Ground-state bootstrap of two coupled Kerr oscillators with one-photon driving

Bosonic modes a and b have, with no cut-off on the number of quanta,
  H = a†²a² − 0.5(a† + a) + b†²b² − 0.5(b† + b) + 0.5(a†b†a + a†ab) + 0.5(a†²b² + b†²a²).
Bound its lowest eigenvalue E₀ on both sides.

Bounds, including derived ones, are rounded outwards (lower ones down, upper ones up). Widths and growth factors come from the printed numbers, and keep two significant digits.

Means are taken in a ground state, averaged over complex conjugation, so they are real. The equations of motion are
  [a, H] = 2a†a² + a†b² + 0.5b†a + 0.5ab − 0.5
  [b, H] = b†a² + 2b†b² + 0.5a†a − 0.5
Stationarity, ⟨[O, H]⟩ = 0, gives
  O = a: 2⟨a†a²⟩ + ⟨b†²a⟩ + 0.5⟨ab⟩ + 0.5⟨b†a⟩ − 0.5 = 0
  O = b: ⟨b†a²⟩ + 2⟨b†b²⟩ + 0.5⟨a†a⟩ − 0.5 = 0
  O = a²: 4⟨a†a³⟩ + 2⟨a†ab²⟩ + ⟨a²b⟩ + ⟨b†a²⟩ + 2⟨a²⟩ + ⟨b²⟩ − ⟨a⟩ = 0
  O = a†b: −⟨a†b†a²⟩ + ⟨b†²ab⟩ + 0.5⟨a†a²⟩ − 0.5⟨b†ab⟩ − 0.5⟨b†²a⟩ − 0.5⟨a⟩ + 0.5⟨b⟩ = 0
  O = ab: ⟨b†a³⟩ + 2⟨a†a²b⟩ + 2⟨b†ab²⟩ + ⟨b†³a⟩ + 0.5⟨a†a²⟩ + 0.5⟨ab²⟩ + 0.5⟨b†ab⟩ − 0.5⟨b⟩ = 0
No operator lowers the ground energy, so ⟨O†[H, O]⟩ ≥ 0:
  O = a: −2⟨a†²a²⟩ − ⟨b†²a²⟩ − ⟨a†ab⟩ + 0.5⟨a⟩ ≥ 0
  O = a†: 2⟨a†²a²⟩ + ⟨b†²a²⟩ + ⟨a†ab⟩ + 4⟨a†a⟩ − 0.5⟨a⟩ + ⟨b⟩ ≥ 0
  O = b: −⟨b†²a²⟩ − 2⟨b†²b²⟩ − 0.5⟨a†ab⟩ + 0.5⟨b⟩ ≥ 0
  O = b†: ⟨b†²a²⟩ + 2⟨b†²b²⟩ + 0.5⟨a†ab⟩ + 4⟨b†b⟩ − 0.5⟨b⟩ ≥ 0
  O = a†a: −2⟨b†²a²⟩ + 0.5⟨a⟩ ≥ 0
  O = a†b: −⟨a†b†²a³⟩ + 2⟨a†²b†a²b⟩ + ⟨b†³a²b⟩ − 2⟨a†b†²ab²⟩ − 0.5⟨a†²a²b⟩ + ⟨a†b†ab²⟩ − ⟨b†²a²⟩ + 4⟨a†b†ab⟩ − 2⟨b†²b²⟩ − 0.5⟨a†ab⟩ − 0.5⟨b†ab⟩ + ⟨b†b²⟩ + 0.5⟨b⟩ ≥ 0

By themselves, squares O†O with O above degree 2 add nothing, since their leading terms can't cancel. They count in the rows that impose both ⟨O†O⟩ ≥ 0 and ⟨O†[H, O]⟩ ≥ 0. The table has the least and greatest ⟨H⟩ that the constraints allow, for all O up to a degree, from exactly checked semidefinite duals. The width between them is relative to 0.218, the best upper bound's gain over the best coherent state, whose energy is about −0.697.

constraints | free moments | lower | upper | width | seconds
squares only | 37 | −0.956 | none | — | 0.06
both, degree 2 | 58 | −0.956 | −0.071 | 4.1 | 0.2
both, degree 3 | 131 | −0.9150494 | −0.9136 | 0.0066 | 2
both, degree 4 | 243 | −0.915046391 | −0.915046390 | 4.6×10⁻⁹ | 42

A trial state with 30 oscillator states a mode gives E₀ ≤ −0.915046390. With constraints left out at degree 3, each bound's distance from the opposite end of the best interval, [−0.915046391, −0.915046390], grows by the factor in brackets:

restriction | lower | upper
O above degree 2 only annihilates | −0.937 (×7300) | −0.584 (×230)
O above degree 2 has at most one creation operator | −0.915102 (×18) | −0.889 (×18)
no O above degree 2 mixes modes | −0.9191 (×1300) | −0.539 (×260)
⟨O†[H, O]⟩ ≥ 0 only to degree 2, stationarity kept | −0.9150529 (×2.2) | −0.899 (×11)
⟨O†O⟩ only to degree 2 | −0.953 (×13000) | −0.692 (×150)

With ⟨H⟩ at most the trial state's energy, the constraints bound other means, beside uncertified values.

mean of | certified at degree 3 | an optimum with squares only
a†a | [0.32187, 0.32192] | 0.40
b†b | [0.72307, 0.72316] | 0.81
a†²a² | [0.04620, 0.04623] | 0.079
a† + a | [1.04074, 1.04080] | 1.04
a†² + a² | [0.25270, 0.25275] | 0.25
a†b + b†a | [0.52392, 0.52403] | 0.53
a†b† + ab | [0.56568, 0.56575] | 0.39
a†b†ab | [0.25954, 0.25965] | 0.40

The best coherent state, rounded to a = 0.4 and b = 0.5, gives E₀ ≤ −0.691. On the Fock states |0, 0⟩, |0, 1⟩, |0, 2⟩, |1, 0⟩, |1, 1⟩,
  H = [0, −0.5, 0, −0.5, 0; −0.5, 0, −0.5√2, 0, −0.5; 0, −0.5√2, 2, 0, 0; −0.5, 0, 0, 0, 0; 0, −0.5, 0, 0, 0],
and the vector (0.84, 1, 0.25, 0.48, 0.57) gives E₀ ≤ −0.878. The ratio ⟨a†²a²⟩/⟨a†a⟩² is in [0.4458, 0.4463], so the number distribution is narrower than Poisson's. The variance of a + a† is in [0.8131, 0.8135], below the vacuum's 1. The covariance of a†a and b†b is positive, in [0.02674, 0.02692].